Stretching zero-point energy of 2,3-difluoro-1,3-butadiene

Consider the 9 bonds of 2,3-difluoro-1,3-butadiene (SMILES C=C(F)C(=C)F), with the dihedral C–C–C–C near 180°, leaving out all other motion: 1 and 2 are C–F (1.343 Å, a = 2.07 Å⁻¹); 3 and 4 are C–C (1.335 Å, a = 1.86 Å⁻¹); 5 is C–C (1.467 Å, a = 1.81 Å⁻¹); 6 and 7 are C–H (1.089 Å, a = 1.89 Å⁻¹); 8 and 9 are C–H (1.091 Å, a = 1.9 Å⁻¹). With Δrᵢ a bond's extension and aᵢ its Morse parameter, let xᵢ = aᵢΔrᵢ ∈ ℝ, pᵢ = −i∂/∂xᵢ and yᵢ = 1 − exp(−xᵢ). Wilson's kinetic matrix and B3LYP/def2-SVP force constants, rounded and without couplings under 0.4%, give symmetric matrices g and f. In cm⁻¹, H = p·gp + y·fy, with

p·gp = 9.82(p₁² + p₂²) + 9.72(p₃² + p₄²) + 9.2p₅² + 64.8(p₆² + p₇²) + 65.5(p₈² + p₉²) − 5.6(p₁p₃ + p₂p₄ + p₃p₅ + p₄p₅) − 4.1(p₁p₅ + p₂p₅) − 4.9(p₃p₆ + p₄p₇) − 5(p₃p₈ + p₄p₉ + p₆p₈ + p₇p₉),
y·fy = 38900(y₁² + y₂²) + 71000(y₃² + y₄²) + 42200y₅² + 40900(y₆² + y₇²) + 40000(y₈² + y₉²) + 370y₁y₂ + 7200(y₁y₃ + y₂y₄) + 5000(y₁y₅ + y₂y₅) − 1900y₃y₄ + 6600(y₃y₅ + y₄y₅) − 670(y₅y₆ + y₅y₇).

Bound its lowest eigenvalue E. All claims are about this model, not about experiment.

Bounds, including any figure marked "at least", are rounded outwards (lower ones down, upper ones up); within lower bounds, ε and d·η/2 are rounded up. The percentages below come from the printed numbers.

Uncoupled, each bond would be a Morse oscillator with energy √(gᵢᵢfᵢᵢ) − gᵢᵢ/4, in all 2·615.605 + 2·828.305 + 620.789 + 2·1611.780 + 2·1602.266 = 9936.701. Since |2gᵢⱼpᵢpⱼ| ≤ ε(gᵢᵢpᵢ² + gⱼⱼpⱼ²) for ε = |gᵢⱼ|/√(gᵢᵢgⱼⱼ), and likewise for f, paying for the cross terms leaves the shares (0.497, 0.497, 0.218, 0.218, −0.026, 0.863, 0.863, 0.861, 0.861) of the gᵢᵢ and (0.864, 0.864, 0.856, 0.856, 0.736, 0.991, 0.991, 1, 1) of the fᵢᵢ. With a share that is negative, this way of separating the bonds gives no useful bound.

Completing a square with any vector field F(x) gives p·gp ≥ div F − F·g⁻¹F. Take F = N(y − η) for a matrix N with diagonal d, so that div F = Σdᵢ(1 − yᵢ), and put η = f⁻¹d/2. What remains is a quadratic form, and

E ≥ tr N − d·η/2 whenever f − Nᵀg⁻¹N ⪰ 0.

For N = diag(389.3, 389.3, 437.9, 437.9, 252.5, 1511.7, 1511.7, 1503.7, 1503.7) that matrix has the pivots 19400, 19000, 41300, 39500, 27900, 4210, 4070, 2020, 19.9, and E ≥ 7937.7 − 59.53. The choice N = √(gf) makes the matrix vanish. Its trace is half the sum of the harmonic frequencies 810.1, 1155.4, 1350.6, 1681.1, 1717.2, 3194.2, 3195.0, 3309.1, 3309.1, which before their rounding is at least 9860.92. It has d = (594.94, 594.94, 804.00, 804.00, 574.99, 1626.69, 1626.69, 1617.34, 1617.34) and η = (0.00679, 0.00679, 0.00513, 0.00513, 0.00552, 0.0199, 0.0199, 0.0202, 0.0202), whose unrounded values give d·η/2 ≤ 74.87.

From above, take the product of exp(−bᵢ(1 − mᵢ)xᵢ + bᵢyᵢ), with b = (62.94, 62.94, 85.47, 85.47, 67.73, 25.12, 25.12, 24.71, 24.71) and means ⟨y⟩ = m = (0.00703, 0.00703, 0.00528, 0.00528, 0.00604, 0.02, 0.02, 0.0202, 0.0202). Its energy is 4930.82 (kinetic) + 4931.37 (variances) + 75.89 (m·fm). Ritz's method multiplies it by polynomials in y. Each distance below is to the best opposite bound, 9786.05 or 9786.80, relative to the anharmonic correction 74.87.

method | bound | distance | time
N diagonal | ≥ 7878.17 | 2550% | 40 ms
N on bonds that meet (33 entries) | ≥ 9728.8 | 77% | 40 ms
N full (81 entries) | ≥ 9786.05 | 1.0% | 40 ms
degree 0 (1 function) | ≤ 9938.1 | 203% | 70 ms
degree 2 (55 functions) | ≤ 9803.6 | 23% | 90 ms
degree 4 (715 functions) | ≤ 9788.7 | 3.5% | 100 ms
degree 6 (5005 functions) | ≤ 9786.80 | 1.0% | 600 ms

So 9786.05 ≤ E ≤ 9786.80 for 2,3-difluoro-1,3-butadiene, and the uncoupled value is too high by at least 140.

Forcing some entries of N to zero, and maximizing its trace again, shows what the 5 kinds of pair with the largest |NᵢⱼNⱼᵢ| are worth; the loss is the fall in the lower bound. Couplings are relative to the geometric mean of the diagonal, and the correlation of the y's is the Ritz state's.

pairs | bonds | in g | in f | correlation | loss
(3,5) (4,5) | C–C, C–C | −0.296 | 0.060 | −0.190 | 270
(1,3) (2,4) | C–F, C–C | −0.287 | 0.069 | −0.184 | 350
(1,5) (2,5) | C–F, C–C | −0.216 | 0.062 | −0.157 | 170
(3,8) (4,9) | C–C, C–H | −0.099 | 0 | −0.048 | 170
(3,6) (4,7) | C–C, C–H | −0.098 | 0 | −0.048 | 160

For other masses, recalculate the full N, and the Ritz value at degree 6 with b and m adapted to the new g. A deuteron on bond 6 makes g₆₆ = 34.95 and 9358.62 ≤ E ≤ 9359.40. A deuteron on bond 8 makes g₈₈ = 35.33 and 9361.14 ≤ E ≤ 9361.91. In this model deuterium therefore prefers bond 6 (C–H), by at least 1.7 cm⁻¹.

Gaps and ratios use the printed bounds unless stated. Intermediate decimals and uncertified values are each rounded from full precision. The final lower bound is that of the full N, kept to eight decimals.